Extending a lower bound as orbitals are added: 8 electrons in 6 orbitals of the molecule CC=NN

The molecule C₂H₆N₂ (SMILES CC=NN, with its heavy atoms numbered from the left). Bond lengths in Å: N3–N4 1.35; C2–H8 1.10. We keep 8 electrons in 6 localized RHF/6-31G orbitals, and freeze the other 24. Filled in the mean field: 1 = σ(N3–N4), 2 = σ(C2–H8), 3 = sp(N3), 4 = sp(N4). Empty: 5 = σ*(N3–N4), 6 = σ*(C2–H8).

Let a_p and b_p remove an up and a down electron from orbital p, and E_pq = a_p†a_q + b_p†b_q. Then H = Σ h_pq E_pq + ½ Σ (pq|rs) (E_pq E_rs − δ_qr E_ps) is defined by these rounded integrals, with h_pq = h_qp and (pq|rs) = (qp|rs) = (rs|pq). Any others are set to zero. That can drop small repulsion integrals, apart from their mean field, which we add to h. With that and the rounding, this H is only a model of the active space. Energies are in millihartree.
h11 = −4259, h22 = −2851, h33 = −3408, h44 = −3194, h55 = −3190, h66 = −1962, h12 = −37, h13 = −175, h14 = −106, h15 = −88, h16 = 63, h23 = 89, h24 = 4, h25 = −35, h26 = −191, h34 = −3, h35 = −111, h36 = −98, h45 = 101, h56 = −45
(11|11) = 780, (11|22) = 262, (11|33) = 506, (11|44) = 524, (11|55) = 728, (11|66) = 266, (22|22) = 688, (22|33) = 255, (22|44) = 215, (22|55) = 259, (22|66) = 639, (33|33) = 764, (33|44) = 308, (33|55) = 533, (33|66) = 272, (44|44) = 676, (44|55) = 530, (44|66) = 213, (55|55) = 735, (55|66) = 265, (66|66) = 642
(13|13) = 27, (14|14) = 37, (15|15) = 192, (16|16) = 3, (23|23) = 3, (25|25) = 2, (26|26) = 158, (34|34) = 2, (35|35) = 36, (36|36) = 13, (45|45) = 30, (56|56) = 2
(11|13) = 21, (11|14) = 9, (11|15) = 5, (11|16) = −28, (11|23) = −6, (11|25) = 12, (11|26) = 33, (11|35) = 42, (11|36) = 31, (11|45) = −25, (11|56) = −6, (22|12) = −4, (22|13) = −12, (22|15) = 26, (22|16) = 11, (22|23) = −3, (22|24) = −2, (22|25) = −18, (22|26) = 7, (22|35) = −8, (22|36) = −35, (22|45) = −5, (22|56) = −10, (33|12) = 8, (33|13) = 30, (33|15) = 140, (33|16) = −8, (33|23) = −7, (33|25) = 12, (33|26) = 44, (33|34) = −3, (33|36) = 66, (33|45) = −17, (33|56) = −8, (44|12) = −4, (44|13) = 4, (44|14) = 32, (44|15) = −125, (44|16) = −16, (44|23) = −3, (44|25) = 8, (44|26) = 15, (44|34) = −2, (44|35) = 30, (44|36) = 12, (44|45) = −16, (44|56) = 4, (55|13) = 15, (55|14) = 7, (55|15) = 11, (55|16) = −25, (55|23) = −7, (55|25) = 13, (55|26) = 35, (55|35) = 32, (55|36) = 36, (55|45) = −20, (55|56) = −6, (66|12) = −3, (66|13) = −11, (66|15) = 33, (66|16) = 12, (66|23) = −2, (66|25) = −15, (66|35) = −10, (66|36) = −32, (66|45) = −5, (66|56) = −10
(12|15) = 6, (12|26) = 5, (13|15) = 15, (13|23) = 3, (13|26) = −2, (13|35) = 26, (13|36) = 5, (13|45) = −2, (13|56) = 2, (14|15) = −10, (14|45) = −27, (14|46) = −2, (15|23) = −3, (15|26) = 14, (15|35) = −9, (15|36) = 15, (15|45) = −5, (15|56) = −12, (16|26) = −2, (16|36) = −2, (23|26) = −15, (23|35) = 4, (25|36) = 3, (26|35) = −5, (26|36) = 6, (26|45) = −2, (26|56) = −6, (34|45) = 2, (35|36) = 2, (35|56) = 3, (36|45) = −2

We have numbered the empty orbitals roughly in order of falling occupation, from a preliminary diagonalization of the whole active space. We begin with orbitals 1 to 5, dropping every term of H that has another, and then bring back orbital 6. H, E₀, the operators and the sums over orbitals always refer to the orbitals kept so far.

E₀ is the lowest energy of this finite-basis H for 8 electrons with total spin 0. ⟨H⟩ is linear in the moments γ_pq = ⟨E_pq⟩ and Γ(pq|rs) = ⟨E_pq E_rs⟩ − δ_qr γ_ps, the spin-free one- and two-electron reduced density matrices (RDMs). As H is real, we can take the state to be real, with γ_pq = γ_qp and Γ(pq|rs) = Γ(rs|pq) = Γ(qp|sr). Minimizing ⟨H⟩ over all values of the moments that meet a chosen set of necessary conditions is a semidefinite program, and gives a lower bound (the variational 2-RDM method, or bootstrap).

Our operators are the excitations E_pq, the triplet excitations M_pq = √6 b_p†a_q, the singlet pairs S_pq = b_q a_p + b_p a_q, the triplet pairs T_pq = √6 a_q a_p, the hole pairs S† and T†, and c_p = √2 a_p and c†. The square roots only clear fractions. Averaging a state over all directions of its spin leaves γ and Γ unchanged, so we always do so, for trial states too. Then γ and Γ determine the averages of our operators' products. Normal ordering gives
⟨M_pq†M_rs⟩ = 3δ_pr γ_qs − Γ(qp|rs) − 2Γ(qs|rp)
⟨S_pq†S_rs⟩ = Γ(pr|qs) + Γ(ps|qr)
For holes, add 2δ_pq w_rs + 2δ_rs w_pq − δ_ps w_rq − δ_rq w_ps to each Γ(pq|rs), where w = δ − γ.

The N-representability conditions that we impose are:
- Sum rules, two for the number of electrons and one for the total spin: Σ γ_pp = 8, Σ_r Γ(pq|rr) = 7γ_pq and Σ_r Γ(pr|rq) = −2γ_pq.
- Box bounds: 0 ≤ γ_pp ≤ 2, 0 ≤ Γ(pp|qq) ≤ 4, and any other γ is within ±1 and Γ within ±2.
- ⟨A†A⟩ ≥ 0 for each single operator A above.
- The square O†O has ⟨O†O⟩ ≥ 0 for every real combination O of the operators in a chosen basis, so that their moment matrix ⟨A†B⟩ is positive semidefinite. It has a block for each type of operator, and the constant 1 counts as type E. Complete blocks give the P (S, T), Q (S†, T†) and G (E, M) conditions. With only two holes, as at the start, Q alone would already be exact.

This H is small enough to diagonalize, so we do that first. To make a trial state, we take the main kets of the exact lowest state, and optimize and round their amplitudes. This trial state, which we don't normalize, gives an upper bound. In its kets, pq creates the singlet pair a_p†b_q† + a_q†b_p†, and pp creates a_p†b_p†.
ψ = 500|11 22 33 44⟩ − 44|22 33 44 55⟩ − 10|11 22 44 55⟩ − 9|11 22 33 55⟩ − 6|13 22 44 55⟩ − 3|14 22 33 55⟩ − |12 33 44 55⟩
Its energy is U ≈ −16392.344, and its correlation energy, counted from its first ket, is 18.3. The orbitals hold 1.98, 2.00, 2.00, 2.00 and 0.02 electrons. By the gap we mean U minus the lower bound, and by a gain or loss a rise or fall of the lower bound. We also solve with complete blocks beforehand, and use that bound and E₀ to judge our progress and decide when to stop.

We start with these operators in the basis:
Complete blocks: M, S†, T, T†
The bound is then −16392.367.

At each step we look for single operators or small groups that would rule out the current minimizer, and shortlist them, mainly by cheap estimates that use ψ. We try each candidate by solving again, and keep the one that raises the bound most per operator. Those that we show or work through are picked afterwards: the winner, and a sample that favours large gains and violations. Choices are made before rounding, and ties or very near ties are broken arbitrarily. Gains, losses and computed bounds follow from the rounded gaps, so a very small gain or loss shows as zero. Moments, matrix entries, weights and other diagnostics are each rounded from unrounded values, so they can disagree in the last digits, or show as zero when small. Numbers are computed in floating point unless they are called proved. Proved bounds are rounded outwards, and the windows between them come from the printed numbers, as do percentages. By the minimizer we mean the optimal moments, taken near their analytic centre if they aren't unique.

We add nothing here, and accept this gap against the 0.023 that complete blocks would leave. We try removing each operator in turn, and drop 24 that add little. We keep these, with a gap of 0.023:
Block M: all but M12, M22, M32 and M42
Block S†: all but S15†, S24† and S34†
Block T†: T23†, T34†, T35†

The sum-of-squares certificate for the conditions that we chose, rounded to rational numbers and verified in exact arithmetic, proves E₀ ≥ −16392.367.

With the trial state, we have proved −16392.367 ≤ E₀ ≤ −16392.343, a window of 0.024, or 0.13% of ψ's correlation energy. Our earlier diagonalization gave E₀ ≈ −16392.366, so the lower bound is off by 0.001 and the upper by 0.023.

Now bring back orbital 6, σ*(C2–H8). That can lower E₀, so the last lower bound need not hold.

As before, we first diagonalize H, solve with complete blocks, and make a trial state:
ψ = 200|11 22 33 44⟩ − 18|11 33 44 66⟩ − 17|22 33 44 55⟩ − 4|11 22 44 55⟩ − 3|11 22 33 55⟩ − 2|13 22 44 55⟩ + 2|33 44 55 66⟩ + |11 23 44 66⟩ − |14 22 33 55⟩ − |15 22 36 44⟩ − |15 26 33 44⟩
Its energy is U ≈ −16406.800, and its correlation energy, counted from its first ket, is 33. The orbitals hold 1.99, 1.98, 2.00, 2.00, 0.02 and 0.02 electrons, each rounded separately.

With the basis that we have, the bound is −19288.

The dual solution is a certificate: it writes ⟨H⟩ as the bound plus nonnegative terms, such as weighted squares. A term's slack is its value in ψ, so the slacks add up to the gap and show where the bound, or ψ, falls short. In a tight certificate, an operator's square can therefore have a large weight only if the operator nearly annihilates ψ. A certificate's split into squares isn't unique, so squares that we quote in different places can come from different splits.

No operator in the basis acts on the new orbital yet. So for as long as box bounds account for over 30% of the gap, we try whole classes of operators that do, and keep the class that gains most per operator if it closes at least a fifth of the gap. The gap is 2881.
Slack in each block or other part of the certificate, leaving out any that rounds to zero: box bounds 2854, single operators 7, M 17, S† 3.
The off-diagonal moments that lower the minimizer's energy most, relative to ψ, are Γ(26|26) = −2 (−0.18 in ψ; coefficient 158 in ⟨H⟩, counting every term with this moment), Γ(33|36) = −2 (0.00 in ψ; coefficient 132 in ⟨H⟩), Γ(26|33) = −2 (0.00 in ψ; coefficient 88 in ⟨H⟩) and Γ(36|55) = −2 (0.00 in ψ; coefficient 72 in ⟨H⟩).
add | gain
E16, E26, E36, E46, E56 | 65
E16, E26, E36, E46, E56, E61, E62, E63, E64, E65, E66 | 827
E61, E62, E63, E64, E65 | 11
M16, M26, M36, M46, M56 | 1667
M16, M26, M36, M46, M56, M61, M62, M63, M64, M65, M66 | 2754
M61, M62, M63, M64, M65 | 1585
S16, S26, S36, S46, S56, S66 | 489
S16†, S26†, S36†, S46†, S56†, S66† | 1740
T16, T26, T36, T46, T56 | 57
T16†, T26†, T36†, T46†, T56† | 71
We keep M16, M26, M36, M46 and M56.

The gap is 1214.
Terms with most slack, taking at most one from each block: 158(2 + Γ(26|26)) has 288; 102(2 + Γ(36|55)) has 205.
Off the diagonal, the energy is lowered most by Γ(26|26) = −2 (−0.18 in ψ; coefficient 158 in ⟨H⟩), Γ(26|33) = −2 (0.00 in ψ; coefficient 88 in ⟨H⟩) and Γ(36|55) = −2 (0.00 in ψ; coefficient 72 in ⟨H⟩).
add | gain
E16, E26, E36, E46, E56 | 0
E16, E26, E36, E46, E56, E61, E62, E63, E64, E65, E66 | 490
E61, E62, E63, E64, E65 | 0
M61, M62, M63, M64, M65 | 1038
M61, M62, M63, M64, M65, M66 | 1087
S16, S26, S36, S46, S56, S66 | 335
S16†, S26†, S36†, S46†, S56†, S66† | 1039
T16, T26, T36, T46, T56 | 0
T16†, T26†, T36†, T46†, T56† | 270
We keep M61, M62, M63, M64 and M65.

Step 1. The gap is 175.7. We try 29 candidates, and show 11.
Terms with most slack: the square of M26 − 0.52 M62 − 0.32 M11 − 0.3 M23 + … with weight 47 has 59; 14(2 − Γ(26|66)) has 28.
(a) The minimizer has Γ(22|22) = 1.27 (1.98 in ψ) and Γ(26|26) = −0.73 (−0.18 in ψ; coefficient 158 in ⟨H⟩). For A = S22† and B = S66†,
⟨A†A⟩ = 4 − 4γ22 + 2Γ(22|22) = 0.00
⟨A†B⟩ = 2Γ(26|26) = −1.45, ⟨B†B⟩ = 4 − 4γ66 + 2Γ(66|66) = 2.88
So O = A + 0.4B has ⟨O†O⟩ = −0.70, against 0.38 in ψ.
Adding S66† gains 65.2.
(b) The minimizer has Γ(11|26) = −0.50 (0.00 in ψ; coefficient 66 in ⟨H⟩) and Γ(12|25) = −0.79 (0.00 in ψ; coefficient 0 in ⟨H⟩). For A = S16†, B = S12† and C = S25†,
⟨A†A⟩ = 2 − γ11 − γ66 + Γ(11|66) + Γ(16|61) = 0.08
⟨A†B⟩ = −γ26 + Γ(11|26) + Γ(12|61) = −0.32, ⟨B†B⟩ = 2 − γ11 − γ22 + Γ(11|22) + Γ(12|21) = 0.30
⟨A†C⟩ = Γ(12|65) + Γ(15|62) = −0.17, ⟨B†C⟩ = −γ15 + Γ(12|25) + Γ(15|22) = −0.42, ⟨C†C⟩ = 2 − γ22 − γ55 + Γ(22|55) + Γ(25|52) = 0.58
So O = A + 0.9B + 0.6C has ⟨O†O⟩ = −0.70, against 0.023 in ψ.
Adding S16† gains 14.9.
(c) The minimizer has Γ(26|66) = 2 (0.00 in ψ; coefficient 0 in ⟨H⟩), Γ(22|66) = 0.00, Γ(26|62) = 0.00 and Γ(66|66) = 0.17. For O = S26 − S66,
⟨O†O⟩ = [Γ(22|66) + Γ(26|62)] + 2Γ(66|66) − 4Γ(26|66) = 0.00 + 0.34 − 8.00 = −7.66, against 0.03 in ψ.
Adding S26 and S66 gains 27.8.
Gains from other candidates: E26, E62 and E66 → 26.4; E26 and E66 → 21.6; M22 → 48.5; M66 → 48.5; T12† → 2.4; T14† → 2.3; T15† → 11.6; T16† → 9.8.
We keep S66†, which puts a singlet pair into σ*(C2–H8).

Step 2. The gap is 110.5. We try 29 candidates, and show 11.
(a) The minimizer has Γ(26|33) = −0.87 (0.00 in ψ; coefficient 88 in ⟨H⟩), γ22 = 1.81, γ26 = 0.00, γ66 = 0.21, Γ(22|33) = 3.44, Γ(23|32) = −1.70, Γ(23|36) = 0.44, Γ(33|66) = 0.37 and Γ(36|63) = −0.19. For O = M36 − 0.9 M32,
⟨O†O⟩ = [3γ66 − 2Γ(33|66) − Γ(36|63)] + 0.81[3γ22 − 2Γ(22|33) − Γ(23|32)] − 1.8[3γ26 − Γ(23|36) − 2Γ(26|33)] = 0.08 + 0.20 − 2.34 = −2.06, against less than 0.01 in ψ.
Adding M32 gains 34.0.
(b) The minimizer has Γ(26|66) = 2 (0.00 in ψ; coefficient 0 in ⟨H⟩), Γ(22|66) = 0.04, Γ(26|62) = −0.02 and Γ(66|66) = 0.05. For O = M26 + M66,
⟨O†O⟩ = [3γ66 − 2Γ(22|66) − Γ(26|62)] + [3γ66 − 3Γ(66|66)] − 6Γ(26|66) = 0.57 + 0.48 − 12.00 = −10.95, against less than 0.1 in ψ.
Adding M66 gains 32.8.
(c) For O = S26 − S66,
⟨O†O⟩ = [Γ(22|66) + Γ(26|62)] + 2Γ(66|66) − 4Γ(26|66) = 0.02 + 0.10 − 8.00 = −7.88, against 0.03 in ψ.
Adding S26 and S66 gains 27.7.
Gains from other candidates: E26, E62 and E66 → 26.1; E26 and E66 → 24.7; E62 and E66 → 18.0; M12 → 7.8; M22 → 32.8; S26† → 32.4; S36† → 30.2; T26† → 6.6.
We keep M32, which moves an electron from σ(C2–H8) to sp(N3) and flips its spin. Since M32 puts an electron into the nearly full sp(N3), it nearly annihilates ψ, and its square averages to only 0.0032 there. The new certificate has M32 in the square of M36 − 0.69 M33 − 0.57 M32 − 0.48 M25 + …, with weight 25, and its cross terms with M32 supply 57 of the coefficient 88 of Γ(26|33) in ⟨H⟩.

Step 3. The gap is 76.5. We try 29 candidates, and show 8.
Slack by part: box bounds 28, single operators 1, M 38, S† 10.
Terms with most slack: 14(2 − Γ(26|66)) has 28; the square of M21 + 0.58 M35 − 0.51 M65 − 0.43 M31 + … with weight 29 has 12.
(a) The minimizer has Γ(22|26) = −1.96 (0.00 in ψ; coefficient 14 in ⟨H⟩), γ22 = 1.89, γ26 = 0.03, γ66 = 0.12, Γ(22|22) = 1.85, Γ(22|66) = 0.02 and Γ(26|62) = −0.01. For O = M22 − M26,
⟨O†O⟩ = [3γ22 − 3Γ(22|22)] + [3γ66 − 2Γ(22|66) − Γ(26|62)] − 2[3γ26 − 3Γ(22|26)] = 0.12 + 0.33 − 11.94 = −11.49, against less than 0.1 in ψ.
Adding M22 gains 30.8.
(b) The minimizer has Γ(26|66) = 2 (0.00 in ψ; coefficient 0 in ⟨H⟩) and Γ(66|66) = 0.03. For O = M26 + M66,
⟨O†O⟩ = [3γ66 − 2Γ(22|66) − Γ(26|62)] + [3γ66 − 3Γ(66|66)] − 6Γ(26|66) = 0.33 + 0.27 − 12.00 = −11.40, against less than 0.1 in ψ.
Adding M66 gains 30.8.
Gains from other candidates: E26 and E66 → 26.0; E62 and E66 → 20.3; S22, S26 and S66 → 29.5; S26 and S66 → 27.8; S26† → 29.8; T13† → 6.9.
We keep M22, which flips the spin in σ(C2–H8).

In tables, O combines the new operators, and perhaps some already in the basis, so that its square has a negative average at the minimizer.

Step 4. The gap is 45.7. We try 28 candidates, and show 6.
Slack by part: single operators 0.2, M 37.0, S† 8.5.
Terms with most slack: the square of M21 + 0.48 M35 − 0.47 M65 − 0.43 M31 + … with weight 31 has 12; the square of S22† + 0.2 S66† + 0.14 S33† + 0.11 S23† + … with weight 153 has 8.
add | O | ⟨O†O⟩ | in ψ | gain
E12, E16 | E12 − E16 | −0.71 | 0.015 | 15.4
M12 | M12 − M16 | −2.2 | 0.04 | 22.1
M42 | M46 + 0.9 M42 | −1.8 | <0.01 | 18.6
S16† | S12† + S16† | −0.70 | 0.015 | 19.0
T12†, T16† | T12† + T16† | −2.2 | 0.04 | 19.3
T15† | T15† + T35† | −0.10 | <0.001 | 0.7
We keep M12, which moves an electron from σ(C2–H8) to σ(N3–N4) and flips its spin. Since M12 puts an electron into the nearly full σ(N3–N4), it nearly annihilates ψ, and its square averages to only 0.044 there. The new certificate has M12 in the square of M12 + 0.68 M22 − 0.66 M16 − 0.5 M56 + …, with weight 19, and its cross terms with M12 supply 49 of the coefficient 66 of Γ(11|26) in ⟨H⟩.

Steps 5 to 14, showing only what we keep:
step | gap | add | O | ⟨O†O⟩ | in ψ | gain
5 | 23.63 | T13† | T13† − T35† | −0.18 | <0.001 | 2.80
6 | 20.83 | T56† | T13† + 0.06 T56† | −0.024 | 0.018 | 2.13
7 | 18.70 | S22, S66 | S66 + 0.1 S22 | −0.037 | 0.0006 | 1.87
8 | 16.83 | E15, E26, E51, E62 | E15 + E26 + 0.3 E51 + 0.3 E62 | −0.33 | 0.16 | 4.82
9 | 12.01 | T26† | T26† − 0.9 T23† | −0.10 | 0 | 1.60
10 | 10.41 | E63 | E15 + 0.1 E51 + 0.1 E63 | −0.0092 | 0.017 | 1.36
11 | 9.05 | T15† | T15† + T35† | −0.030 | 0.0003 | 0.65
12 | 8.40 | T12† | T26† − 0.8 T12† | −0.048 | 0.0005 | 0.77
13 | 7.63 | M42 | M36 + M42 | −0.39 | 0.002 | 0.43
14 | 7.20 | E11, E22, E55, E66 | E55 − E66 + 0.7 E11 − 0.7 E22 | −0.050 | 0.0084 | 2.31

With 31 operators added, the gap is 4.89. We stop here to keep the program small. We try removing each operator in turn, and drop M24, S13†, S23†, S25† and T34†, which add little. The gap is then 5.13.

The sum-of-squares certificate for the conditions that we chose, rounded to rational numbers and verified in exact arithmetic, proves E₀ ≥ −16411.94. These are some of its main squares:
weight | operator | slack
479 | E15 + 0.12 E66 + 0.1 E22 − 0.1 E11 + … | 0.5
164 | S22† + 0.1 S66† + 0.08 S33† − 0.05 S12† + … | 0.03
132 | M15 − 0.31 M44 − 0.25 M11 − 0.24 M55 + … | 0.3
115 | E66 + 0.77 E22 − 0.77 E11 − 0.76 E55 + … | 0.4
90 | M26 + 0.12 M33 − 0.12 M25 + 0.11 M56 + … | 0.3
The sum E22 + E66 counts the electrons in σ(C2–H8) and σ*(C2–H8) together, and that number fluctuates much less than its parts: its variance is 0.00015 in ψ, against 0.032 for E66 alone.
To see why S22† and S66† go together, note that S22†|11 33 44 66⟩ = S66†|11 22 33 44⟩. These kets have amplitudes −18 and 200 in ψ, so they cancel in S22† + 0.09 S66†. Its square averages to 0.00005 in ψ, against 0.032 for S22† alone.
The sum E22 + E66 counts the electrons in σ(C2–H8) and σ*(C2–H8) together, and that number fluctuates much less than its parts: its variance is 0.00015 in ψ, against 0.032 for E22 alone.

With the trial state, we have proved −16411.94 ≤ E₀ ≤ −16406.80, a window of 5.14, or 16% of ψ's correlation energy. Our earlier diagonalization gave E₀ ≈ −16407.27, so the lower bound is off by 4.67 and the upper by 0.47.

Here is a summary, with the gaps that complete blocks would leave, alone and with the T1 and T2 conditions (⟨O†O + OO†⟩ ≥ 0 for every cubic O):
orbitals | operators kept | gap | with P, Q and G | with T1 and T2 too
5 | 36 | 0.023 | 0.023 | 0.023
6 | 62 | 5.13 | 0.701 | 0.469